Which operators carry a lower bound: 4 electrons in 4 orbitals of hydrazoic acid with its N2–N1–H angle at 155°

Hydrazoic acid (HN₃, SMILES N=[N+]=[N-], with its heavy atoms numbered from the left), with its N2–N1–H angle set to 155°. Bond lengths in Å: N1–N2 1.19; N2–N3 1.12; N1–H 1.00. We keep 4 electrons in 4 localized RHF/6-31G orbitals, and freeze the other 18. Filled in the mean field: 1 = σ(N1–H), 2 = π(N2–N3). Empty: 3 = π*(N1–N2–N3), 4 = σ*(N1–H).

Let a_p and b_p remove an up and a down electron from orbital p, and E_pq = a_p†a_q + b_p†b_q. Then H = Σ h_pq E_pq + ½ Σ (pq|rs) (E_pq E_rs − δ_qr E_ps) is defined by these rounded integrals, with h_pq = h_qp and (pq|rs) = (qp|rs) = (rs|pq). Any others are set to zero. That can drop small repulsion integrals, apart from their mean field, which we add to h. With that and the rounding, this H is only a model of the active space. Energies are in millihartree.
h11 = −2168, h22 = −1712, h33 = −1291, h44 = −1070, h12 = 39, h13 = 26, h14 = −151, h23 = 125, h24 = 8, h34 = −35
(11|11) = 758, (11|22) = 249, (11|33) = 315, (11|44) = 670, (22|22) = 566, (22|33) = 539, (22|44) = 220, (33|33) = 548, (33|44) = 276, (44|44) = 683
(12|12) = 3, (13|13) = 20, (14|14) = 159, (23|23) = 156, (24|24) = 2, (34|34) = 8
(11|12) = 4, (11|13) = −64, (11|14) = 74, (11|23) = −53, (11|24) = −15, (11|34) = −26, (22|12) = −9, (22|13) = 28, (22|14) = 39, (22|23) = −21, (22|24) = 15, (33|12) = −9, (33|13) = 21, (33|14) = 62, (33|23) = −17, (33|24) = 12, (33|34) = −2, (44|12) = 6, (44|13) = −49, (44|14) = −10, (44|23) = −43, (44|24) = −18, (44|34) = −15
(12|13) = −2, (12|14) = −6, (12|23) = 18, (13|14) = −13, (13|23) = 3, (13|24) = 2, (13|34) = 10, (14|23) = −13, (14|24) = 4, (14|34) = −18, (23|24) = 5, (23|34) = 11

E₀ is the lowest energy of this finite-basis H for N↑ = 2 up and N↓ = 2 down electrons. Write u_p = a_p†a_p and d_p = b_p†b_p for the occupations. ⟨H⟩ is linear in the moments, the expectation values of normal-ordered products, which make up the reduced density matrices (RDMs). As H is real, we can take the state to be real, so that a product and its adjoint have the same moment. We also average every state over exchanging up and down, so that ⟨d1⟩ = ⟨u1⟩ and so on. Minimizing ⟨H⟩ over all values of the moments that meet a chosen set of necessary conditions is a semidefinite program, and gives a lower bound (the variational 2-RDM method, or bootstrap).

The N-representability conditions that we impose are:
- Sum rules: ⟨(N↑ − 2)X⟩ = ⟨(N↓ − 2)X⟩ = 0, where X is 1, a_p†a_q or b_p†b_q.
- Box bounds: a product of occupations has a moment between 0 and 1, and any other moment is within ±0.5.
- ⟨A†A⟩ ≥ 0 for each single operator A that is a product of one or two creators or annihilators.
- The square O†O has ⟨O†O⟩ ≥ 0 for every real combination O of the operators in a chosen basis, so that their moment matrix ⟨A†B⟩ is positive semidefinite. It has a block for each way of changing N↑ and N↓, up to exchanging them: a†a (with b†b and 1), a†b, aa, ba, a†a†, a†b†, a and a†. Complete blocks give the P (pair), Q (hole pair) and G (particle–hole) conditions.

This H is small enough to diagonalize, so we do that first. To make a trial state, we take the main kets of the exact lowest state, and optimize and round their amplitudes. This trial state, which we don't normalize, gives an upper bound. In its kets, pq creates the singlet pair a_p†b_q† + a_q†b_p†, and pp creates a_p†b_p†.
ψ = 500|11 22⟩ − 73|11 33⟩ − 40|22 44⟩ + 6|33 44⟩ − 5|11 34⟩ − 4|14 22⟩ − 4|22 33⟩ + 3|14 23⟩ + 2|12 44⟩ + 2|14 33⟩ + 2|22 34⟩
Its energy is U ≈ −5482.110, and its correlation energy, counted from its first ket, is 36. The orbitals hold 1.99, 1.96, 0.04 and 0.01 electrons. By the gap we mean U minus the lower bound, and by a gain or loss a rise or fall of the lower bound. We also use E₀ to judge our progress and decide when to stop.

We start with all 101 operators in the basis. The bound is then −5482.756, and the gap is 0.646. Adding the T1 and T2 conditions as well, ⟨O†O + OO†⟩ ≥ 0 for every cubic O, would leave 0.131. The question is which of our operators the bound needs, if we let the gap grow to a limit of about 4.8. Choices are made before rounding, and ties or very near ties are broken arbitrarily. Gains, losses and computed bounds follow from the rounded gaps, so a very small gain or loss shows as zero. Moments, matrix entries, weights and other diagnostics are each rounded from unrounded values, so they can disagree in the last digits, or show as zero when small. Numbers are computed in floating point unless they are called proved. Proved bounds are rounded outwards, and the windows between them come from the printed numbers, as do percentages. By the minimizer we mean the optimal moments, taken near their analytic centre if they aren't unique.

Leaving aside the smallest blocks:
block | operators | gap without it | gap with no other block
a†a | 33 | 10.35 | 5.11
a†b | 16 | 1.025 | 319
aa | 6 | 0.646 | 1988
ba | 16 | 0.784 | 349
a†a† | 6 | 0.646 | 1988
a†b† | 16 | 0.903 | 432

The dual solution is a certificate: it writes ⟨H⟩ as the bound plus nonnegative terms, such as weighted squares. A term's slack is its value in ψ, so the slacks add up to the gap and show where the bound, or ψ, falls short. In a tight certificate, an operator's square can therefore have a large weight only if the operator nearly annihilates ψ. A certificate's split into squares isn't unique, so squares that we quote in different places can come from different splits.

These are some of the certificate's main squares:
weight | operator | slack
572 | b1†b4 + 0.74 a1†a4 + 0.11 d3 − 0.12 + … | 0.06
548 | b3a3 + 0.15 b2a2 − 0.1 b3a2 − 0.1 b2a3 + … | 0.06
541 | u3 + 0.86 u2 + 0.39 d2 − 1.25 + … | 0.09
507 | d3 + 0.81 d2 + 0.2 u2 − 1.01 + … | 0.06
450 | a1†b1† + 0.09 a1†b4† + 0.09 a4†b1† − 0.08 a1†b3† + … | 0.09
179 | b2†b3 + 0.95 a2†a3 + 0.15 a3†a2 + 0.14 b3†b2 + … | 0.03
108 | a2†b2† − 0.49 a2†b3† − 0.49 a3†b2† + 0.15 a3†b3† + … | 0.04
Since b1†b4 puts an electron into the nearly full σ(N1–H), it nearly annihilates ψ, and its square averages to only 0.0065 there.
To see why b3a3 and b2a2 go together, note that b3a3|11 33⟩ = b2a2|11 22⟩. These kets have amplitudes −73 and 500 in ψ, so they cancel in b3a3 + 0.15 b2a2. Its square averages to 0.00010 in ψ, against 0.021 for b3a3 alone.
Note that u2|11 22⟩ = |11 22⟩. So this ket of ψ is annihilated by u2 − 1. Its square averages to 0.021 in ψ, against 1.0 for u2 alone.

We first remove the whole of blocks aa, a†a†, a and a†, which leaves a gap of 0.667. We then try removing each operator in turn, and drop u1, a1†a2, u3, d1, a1†b2, a2†b1, a2†b4, a4†b2, b2a1, b3a2, b4a2, b4a3, b3a4, a1†b4† and a4†b2†, which add little. That leaves a gap of 0.690. From here we remove one operator at a time. Removing an operator is like adding an infinite ε to its diagonal entry in the moment matrix. As ε grows, the bound falls at the rate Z, the operator's diagonal entry in the certificate's Gram matrix. But Z shrinks as other operators take over, at first over the range r = −Z/(dZ/dε). So Zr is a rough guide to the loss. It is usually too low, and far too low if the others can't take over fully. One extra solve gives Z and r for every operator, from the interior-point solver's Hessian on the central path at a barrier weight of gap/200. The first time, we try every removal by solving again. After that we try the four with the least Zr, five at random, and those that lost least when last tried. We take the one that loses least, and the tables show it with a random sample of the others that we tried.

Next we remove these, with the gap after each: a4†a3 → 0.695; a3†a4 → 0.699; u2 → 0.702; b1a2 → 0.708; a3†b2† → 0.716; a3†b1† → 0.725; a4†b1† → 0.732.

With 59 operators left, the gap is 0.732. We try 12 removals, and show 7.
operator | Z | r | Zr | loss
a1†a4 | 631 | 0.00069 | 0.44 | 1.071
b1†b2 | 13 | 0.0038 | 0.049 | 0.421
b2†b4 | 2.4 | 0.0042 | 0.010 | 0.012
a4†b4 | 20 | 0.00025 | 0.005 | 7.95
b2a3 | 23 | 0.00019 | 0.004 | 0.022
b3a3 | 200 | 0.00027 | 0.054 | 0.163
a2†b1† | 2.6 | 0.0039 | 0.010 | 0.013
We remove b2†b4, which moves an electron from σ*(N1–H) to π(N2–N3).

With 58 operators left, the gap is 0.744. We try 13 removals, and show 8.
operator | Z | r | Zr | loss
a4†a2 | 0.043 | 0.37 | 0.016 | 0.019
a3†b1 | 0.018 | 0.52 | 0.009 | 0.018
a3†b4 | 4.0 | 0.0029 | 0.012 | 0.025
a4†b4 | 18 | 0.00026 | 0.005 | 9.91
b2a3 | 25 | 0.00018 | 0.005 | 0.025
b2a4 | 4.7 | 0.0035 | 0.016 | 0.045
a2†b1† | 2.7 | 0.0037 | 0.010 | 0.013
a2†b3† | 218 | 0.00025 | 0.055 | 0.097
We remove a2†b1†, which puts a pair into σ(N1–H) and π(N2–N3).

Next we remove these, with the gap after each: a2†b3 → 0.767; a3†b1 → 0.784.

With 55 operators left, the gap is 0.784. We try 12 removals, and show 6.
operator | Z | r | Zr | loss
a1†b1 | 34 | 0.00015 | 0.005 | 0.118
a1†b3 | 2.0 | 0.0040 | 0.008 | 0.015
a4†b4 | 19 | 0.00025 | 0.005 | 9.91
b2a2 | 4.8 | 0.016 | 0.077 | 0.086
b2a3 | 27 | 0.00018 | 0.005 | 0.023
b1a4 | 385 | 0.00010 | 0.039 | 0.070
We remove a1†b3, which moves an electron from π*(N1–N2–N3) to σ(N1–H) and flips its spin.
The new minimizer has ⟨a1†b2†b4a3⟩ = −0.017 (0.000 in ψ; coefficient 8 in ⟨H⟩, counting every term with this moment). For A = a1†b4, B = a1†b3, C = a4†b1 and D = a3†b2,
⟨A†A⟩ = ⟨u4⟩ − ⟨u1d4⟩ = 0.006675
⟨A†B⟩ = ⟨a3†a4⟩ − ⟨d1a3†a4⟩ = 0.00028, ⟨B†B⟩ = ⟨u3⟩ − ⟨u1d3⟩ = 0.0051
⟨A†C⟩ = −⟨a1†b1†b4a4⟩ = 0.07938, ⟨B†C⟩ = −⟨a1†b1†b4a3⟩ = −0.0066, ⟨C†C⟩ = ⟨u1⟩ − ⟨u1d4⟩ = 0.9929
⟨A†D⟩ = −⟨a1†b2†b4a3⟩ = 0.0171, ⟨B†D⟩ = −⟨a1†b2†b3a3⟩ = 0.0025, ⟨C†D⟩ = −⟨a1†b3†b4a2⟩ = 0.001, ⟨D†D⟩ = ⟨u2⟩ − ⟨u2d3⟩ = 0.98
So O = A − 0.15B − 0.08C − 0.02D has ⟨O†O⟩ = −0.000073, against 0.00044 in ψ.

Next we remove these, with the gap after each: a2†a1 → 0.816; a4†b3 → 0.833.

With 52 operators left, the gap is 0.833. We try 12 removals, and show 5.
operator | Z | r | Zr | loss
1 | 1385 | 0.0016 | 2.2 | 3.03
b3†b2 | 7.4 | 0.0079 | 0.058 | 0.238
a4†b4 | 22 | 0.00034 | 0.007 | 9.89
b2a3 | 48 | 0.00019 | 0.009 | 0.018
b2a4 | 6.1 | 0.0037 | 0.023 | 0.054
We remove b2a3, which takes a pair from π(N2–N3) and π*(N1–N2–N3).
The new minimizer has ⟨a2†b3†b4a4⟩ = 0.0035 (0.000 in ψ; coefficient 0 in ⟨H⟩), ⟨u1d1⟩ = 0.99, ⟨u2d3⟩ = 0.0001, ⟨u4d4⟩ = 0.0066, ⟨a1†b1†b3a2⟩ = 0.000 and ⟨a1†b1†b4a4⟩ = −0.079. For O = b2a3 − b4a4 − 0.1 b1a1,
⟨O†O⟩ = ⟨u2d3⟩ + ⟨u4d4⟩ + 0.01⟨u1d1⟩ − 2⟨a2†b3†b4a4⟩ − 0.2⟨a1†b1†b3a2⟩ + 0.2⟨a1†b1†b4a4⟩ = 0.0001 + 0.0066 + 0.0099 − 0.0070 + 0.0000 − 0.0158 = −0.0062, against 0.00058 in ψ.

Next we remove b3a1, which leaves a gap of 0.870.

With 50 operators left, the gap is 0.870. We try 11 removals, and show 8.
operator | Z | r | Zr | loss
a3†a1 | 0.031 | 0.48 | 0.015 | 0.024
b1†b2 | 13 | 0.0038 | 0.049 | 0.727
a1†b1 | 51 | 0.00016 | 0.008 | 3.07
a4†b4 | 25 | 0.00031 | 0.008 | 9.87
b4a1 | 101 | 0.00018 | 0.018 | 0.024
b3a3 | 183 | 0.00043 | 0.079 | 5.12
a1†b3† | 4.4 | 0.0032 | 0.014 | 0.018
a4†b4† | 4.4 | 0.18 | 0.79 | 3.24
We remove a1†b3†, which puts a pair into σ(N1–H) and π*(N1–N2–N3). That makes the constant matter more: its loss rises from 3.49 to 49.9.

Next we remove these, with the gap after each: b4a1 → 0.909; a3†a1 → 0.930; a3†b4 → 0.958.

With 46 operators left, the gap is 0.958. We try 11 removals, and show 8.
operator | Z | r | Zr | loss
a4†a2 | 0.080 | 0.41 | 0.033 | 0.033
b4†b2 | 0.071 | 0.48 | 0.034 | 0.073
d4 | 95 | 0.0014 | 0.13 | 0.492
a1†b1 | 96 | 0.00034 | 0.033 | 3.10
a2†b2 | 29 | 0.00021 | 0.006 | 4.96
a3†b3 | 37 | 0.00022 | 0.008 | 8.05
a4†b4 | 42 | 0.00037 | 0.016 | 9.90
a2†b4† | 0.60 | 0.030 | 0.018 | 2.013
We remove a4†a2, which moves an electron from π(N2–N3) to σ*(N1–H).

Next we remove these, with the gap after each: a3†b4† → 1.041; b2a2 → 1.117.

With 43 operators left, the gap is 1.117. We try 15 removals, and show 8.
operator | Z | r | Zr | loss
a3†a2 | 3.1 | 0.012 | 0.037 | 0.293
b2†b1 | 3.2 | 0.035 | 0.11 | 0.189
a1†b4 | 164 | 0.00083 | 0.14 | 0.297
a2†b2 | 26 | 0.00025 | 0.007 | 5.01
a4†b1 | 1.1 | 0.10 | 0.11 | 0.286
b1a1 | 1.0 | 0.11 | 0.11 | 0.211
b1a3 | 4.9 | 0.057 | 0.28 | 45.3
a4†b3† | 0.081 | 0.68 | 0.055 | 0.078
We remove a4†b3†, which puts a pair into π*(N1–N2–N3) and σ*(N1–H).
The new minimizer has ⟨a1†b1†b2a2⟩ = 0.0038 (0.0011 in ψ; coefficient 6 in ⟨H⟩). For A = a1†b1†, B = a2†b2†, C = a4†b4† and D = a4†b3†,
⟨A†A⟩ = 1 − 2⟨u1⟩ + ⟨u1d1⟩ = 0.00684
⟨A†B⟩ = ⟨a1†b1†b2a2⟩ = 0.00379, ⟨B†B⟩ = 1 − 2⟨u2⟩ + ⟨u2d2⟩ = 0.0215
⟨A†C⟩ = ⟨a1†b1†b4a4⟩ = −0.07948, ⟨B†C⟩ = ⟨a2†b2†b4a4⟩ = −0.0079, ⟨C†C⟩ = 1 − 2⟨u4⟩ + ⟨u4d4⟩ = 0.993
⟨A†D⟩ = ⟨a1†b1†b4a3⟩ = 0.0113, ⟨B†D⟩ = ⟨a2†b2†b4a3⟩ = −0.010, ⟨C†D⟩ = −⟨a3†a4⟩ + ⟨d4a3†a4⟩ = −0.002, ⟨D†D⟩ = 1 − ⟨u3⟩ − ⟨u4⟩ + ⟨u3d4⟩ = 0.98
So O = A − 0.15B + 0.08C − 0.01D has ⟨O†O⟩ = −0.00014, against 0.00024 in ψ.

Next we remove b2†b1, which leaves a gap of 1.391.

With 41 operators left, the gap is 1.391. We try 10 removals, and show 7.
operator | Z | r | Zr | loss
a2†a3 | 728 | 0.0013 | 0.95 | 38.2
b1†b3 | 12 | 0.0025 | 0.030 | 4.07
a1†b1 | 39 | 0.00074 | 0.029 | 3.09
a4†b1 | 1.1 | 0.12 | 0.13 | 0.284
a4†b4 | 19 | 0.00086 | 0.016 | 10.00
b1a1 | 1.0 | 0.13 | 0.13 | 0.210
a3†b3† | 4.2 | 0.13 | 0.55 | 3.46
We remove b1a1, which takes a pair from σ(N1–H).
The new minimizer has ⟨a3†b3†b4a4⟩ = −0.0103 (0.001 in ψ; coefficient 16 in ⟨H⟩), ⟨u1d1⟩ = 0.99, ⟨u3d3⟩ = 0.021, ⟨u4d4⟩ = 0.0062, ⟨a1†b1†b3a3⟩ = −0.022 and ⟨a1†b1†b4a4⟩ = −0.081. For O = b4a4 + 0.5 b3a3 + 0.1 b1a1,
⟨O†O⟩ = ⟨u4d4⟩ + 0.25⟨u3d3⟩ + 0.01⟨u1d1⟩ + ⟨a3†b3†b4a4⟩ + 0.2⟨a1†b1†b4a4⟩ + 0.1⟨a1†b1†b3a3⟩ = 0.0062 + 0.0053 + 0.0099 − 0.0103 − 0.0162 − 0.0022 = −0.0073, against 0.0055 in ψ.

With 40 operators left, the gap is 1.601. We try 11 removals, and show 6.
operator | Z | r | Zr | loss
a1†a4 | 762 | 0.0016 | 1.2 | 26.29
a3†a2 | 2.6 | 0.016 | 0.042 | 0.458
a1†b1 | 29 | 0.00084 | 0.024 | 3.06
a2†b2 | 16 | 0.00058 | 0.009 | 5.01
a3†b2 | 0.083 | 2.0 | 0.17 | 0.290
a4†b4 | 14 | 0.0019 | 0.027 | 10.00
We remove a3†b2, which moves an electron from π(N2–N3) to π*(N1–N2–N3) and flips its spin.
The new minimizer has ⟨a1†b2†b4a3⟩ = −0.07 (0.00 in ψ; coefficient 8 in ⟨H⟩). For A = a1†b4, B = a4†b1 and C = a3†b2,
⟨A†A⟩ = ⟨u4⟩ − ⟨u1d4⟩ = 0.0069
⟨A†B⟩ = −⟨a1†b1†b4a4⟩ = 0.082, ⟨B†B⟩ = ⟨u1⟩ − ⟨u1d4⟩ = 0.99
⟨A†C⟩ = −⟨a1†b2†b4a3⟩ = 0.066, ⟨B†C⟩ = −⟨a1†b3†b4a2⟩ = 0.00, ⟨C†C⟩ = ⟨u2⟩ − ⟨u2d3⟩ = 0.98
So O = A − 0.1B − 0.07C has ⟨O†O⟩ = −0.0040, against 0.0052 in ψ.

Next we remove these, with the gap after each: a4†b1 → 1.893; a1†b4 → 1.902; b2a4 → 1.926.

With 36 operators left, the gap is 1.926. We try 14 removals, and show 5.
operator | Z | r | Zr | loss
a4†a1 | 1.5 | 0.065 | 0.10 | 0.417
b3†b1 | 0.48 | 1.0 | 0.48 | 1.21
a4†b4 | 13 | 0.0029 | 0.038 | 9.99
a2†b3† | 83 | 0.0039 | 0.32 | 8.21
a4†b4† | 5.3 | 0.56 | 3.0 | 7.07
We remove a4†a1, which moves an electron from σ(N1–H) to σ*(N1–H).
The new minimizer has ⟨u3a1†a4⟩ = −0.0081 (−0.001 in ψ; coefficient 208 in ⟨H⟩), ⟨u1⟩ = 0.99, ⟨u3⟩ = 0.023, ⟨u4⟩ = 0.0075, ⟨u1u4⟩ = 0, ⟨d3a1†a4⟩ = 0.002 and ⟨a1†b1†b4a4⟩ = −0.083. For O = b1†b4 + 0.3 d3 + 0.1 a4†a1,
⟨O†O⟩ = [⟨u4⟩ − ⟨u1u4⟩] + 0.09⟨u3⟩ + 0.01[⟨u1⟩ − ⟨u1u4⟩] + 0.6⟨u3a1†a4⟩ + 0.2⟨a1†b1†b4a4⟩ + 0.06⟨d3a1†a4⟩ = 0.0075 + 0.0021 + 0.0099 − 0.0049 − 0.0166 + 0.0001 = −0.0019, against 0.0021 in ψ.

With 35 operators left, the gap is 2.343. We try 14 removals, and show 6.
operator | Z | r | Zr | loss
a1†a4 | 1054 | 0.012 | 13 | 127.2
b3†b1 | 0.42 | 1.0 | 0.42 | 1.15
d3 | 1439 | 0.0091 | 13 | 108.3
b4†b1 | 8.5 | 0.80 | 6.8 | 6.88
b4†b2 | 0.27 | 0.71 | 0.19 | 0.645
a1†b1 | 32 | 0.00062 | 0.020 | 3.02
We remove b4†b2, which moves an electron from π(N2–N3) to σ*(N1–H).
The new minimizer has ⟨a2†a4⟩ = 0.04 (0.00 in ψ; coefficient 32 in ⟨H⟩) and ⟨u3⟩ = 0.0232 (0.0211 in ψ). For A = d2, B = d3, C = b4†b2 and D = 1,
⟨A†A⟩ = ⟨u2⟩ = 0.9774
⟨A†B⟩ = ⟨u2u3⟩ = 0.00058, ⟨B†B⟩ = ⟨u3⟩ = 0.0232
⟨A†C⟩ = 0, ⟨B†C⟩ = ⟨u3a2†a4⟩ = −0.001, ⟨C†C⟩ = ⟨u2⟩ − ⟨u2u4⟩ = 0.97
⟨A†D⟩ = ⟨u2⟩ = 0.97742, ⟨B†D⟩ = ⟨u3⟩ = 0.02316, ⟨C†D⟩ = ⟨a2†a4⟩ = 0.043, ⟨D†D⟩ = 1
So O = A + B + 0.05C − D has ⟨O†O⟩ = −0.0014, against 0.0026 in ψ.

Every removal that we try now would take the gap past our limit, so we stop. A check of all the removals shows that the cheapest, of a1†b1, would raise it to 6.01. We end with these 34 operators, for which the bound is −5485.098 and the gap is 2.988:
Block a†a: all but u1, a1†a2, a2†a1, u2, a3†a1, u3, a3†a4, a4†a1, a4†a2, a4†a3, d1, b2†b1, b2†b4 and b4†b2
Block a†b: a1†b1, a2†b2, a3†b3, a4†b4
Block ba: b1a3, b3a3, b1a4, b4a4
Block a†b†: a1†b1†, a1†b2†, a2†b2†, a2†b3†, a2†b4†, a3†b3†, a4†b4†

Losses don't add. Two operators that can stand in for each other lose more together than the sum, and two that need each other lose less. We try a random 40 of the 380 pairs that share an orbital or a block. These are the three that lose most relative to the sum, the two that lose least, and two more at random:
A | B | without A | without B | without both
1 | d2 | 119.9 | 265.3 | 265.8
b1†b3 | a3†b3 | 4.20 | 8.00 | 32.1
d2 | b4†b3 | 265.3 | 22.48 | 287.4
b3†b1 | b3†b4 | 5.14 | 37.3 | 43.0
d3 | b3a3 | 109.1 | 5.99 | 274.5
b4†b1 | a4†b4† | 7.93 | 9.41 | 155.1
b1a3 | b1a4 | 47.8 | 47.9 | 47.9

The sum-of-squares certificate for the conditions that we chose, rounded to rational numbers and verified in exact arithmetic, proves E₀ ≥ −5485.098. These are some of its main squares:
weight | operator | slack
1628 | d2 + 0.99 d3 − 0.27 u4 − 1 + … | 0.33
1092 | a1†a4 − 0.17 a1†a3 + 0.14 b1†b4 − 0.12 b2†b3 + … | 0.37
703 | a1†b1† + 0.09 a4†b4† + 0.04 a1†b2† + … | 0.22
653 | a2†a3 + 0.23 b2†b3 + 0.18 b1†b4 + 0.15 b3†b2 + … | 0.34
164 | b2†b3 + 0.36 b3†b4 + 0.2 b1†b2 + 0.15 a1†a3 + … | 0.26
149 | a2†b2† + 0.26 a2†b3† + 0.15 a3†b3† + 0.06 a2†b4† + … | 0.06
Note that d2|11 22⟩ = |11 22⟩. So this ket of ψ is annihilated by d2 − 1. Its square averages to 0.021 in ψ, against 1.0 for d2 alone.

With the trial state, we have proved −5485.098 ≤ E₀ ≤ −5482.109, a window of 2.989, or 8.3% of ψ's correlation energy. Our earlier diagonalization gave E₀ ≈ −5482.241, so the lower bound is off by 2.857 and the upper by 0.132.